Ground state of 17 particles with the Riesz repulsion 1/r² on a ring torus

17 identical classical particles lie on the torus (ρ − 1.25)² + z² = 1 (ρ is the distance from the z axis). Each of the 136 pairs adds v = 1/r², with r the straight-line distance. Enclose the lowest energy E₀ over all configurations.

Bounds are rounded outwards (lower ones down, upper ones up). Gaps come from the printed bounds, and shares of the gap are rounded so that they add up.

The tangent in r² at r = 3.28 gives v ≥ 0.1859 − 0.0086399r² (rounded outwards). All points lie in a ball of squared radius 5.0625, so Σ_pairs r² ≤ 1463.0625, and E₀ ≥ 12.6. A regular 17-gon at ρ = 2.25 has the distances 0.827, 1.626, 2.369, 3.032, 3.591, 4.028, 4.328, 4.481. Unrounded, they give v = 1.46, 0.378, 0.178, 0.109, 0.0775, 0.0616, 0.0534, 0.0498, so E₀ ≤ 40.3.

The best of 600 numerical descents (point group C2), with its particles grouped by place on the meridian, and with distances and energies from the unrounded positions:
particles | ρ | z | azimuths φ (°) | nearest r | Σv within
4 | 1.42 to 1.59 | 0.94 to 0.99 | 64 150 239 314 | 1.43 to 1.51 | 1.1259
9 | 2.08 to 2.25 | −0.56 to 0.56 | 0 36 73 108 154 196 237 279 324 | 1.43 to 1.51 | 5.6182
4 | 1.42 to 1.59 | −0.99 to −0.94 | 8 119 193 282 | 1.43 to 1.51 | 1.1259
Pairs between rows add 7.3882 (1 with 2), 2.2780 (1 with 3), 7.3882 (2 with 3). The total, verified and rounded up, gives E₀ ≤ 24.925.

Let K(x, x′) = Σ_m K_m(s, s′) cos m(φ − φ′), s being the place on the meridian. If each K_m is a positive semidefinite form in a few functions of s, then Σ_ij K, with i = j included, is a sum of squares. Subtracting it and sharing the one-body terms among the pairs gives E₀ ≥ 136 min [v − 2K(x, x′) + W(x) + W(x′)] with W = −K(x, x)/16. With functions adapted to the trial configuration above, a semidefinite program picks K at sampled positions, and the minimum is then bounded rigorously on small cells that cover all positions. Its dual, the relaxed optimum, is a pair distribution that no configuration need have. The table gives its (uncertified) particle count and mean z in zones cut midway between the rows above. Gaps are relative to 17a|v′(a)| = 15.7, with a = 1.47 the median nearest distance.
functions for m = 0, 1, … | relaxed optimum | lower bound | gap | seconds
4 2 1 | 0.04 at 0.87, 16.93 at ≈0, 0.03 at −0.84 | 17.81 | 45% | 4.6
6 3 2 1 1 | 1.68 at 0.81, 13.29 at 0.02, 2.03 at −0.81 | 22.64 | 15% | 4.7
8 5 4 3 2 2 1 | 4.36 at 0.92, 8.23 at ≈0, 4.41 at −0.92 | 24.634 | 1.9% | 6.5
10 8 7 5 5 4 3 2 1 1 | 4.36 at 0.95, 8.25 at ≈0, 4.39 at −0.95 | 24.832 | 0.59% | 6.1
13 11 11 9 7 7 6 5 4 3 3 2 1 | 4.08 at 0.96, 8.84 at ≈0, 4.08 at −0.96 | 24.852 | 0.46% | 11

Of the best kernel's gap of 0.073 (with shares from unrounded values), 34% is the trial's Σ_ij K, led by m = 2 (12%), m = 1 (12%) and m = 3 (5%). Passing from sampled positions to whole cells loses 19%, and the rest is pairs above the minimum.

In all, 24.852 ≤ E₀ ≤ 24.925, a gap of 0.46% against the tangent's 79%.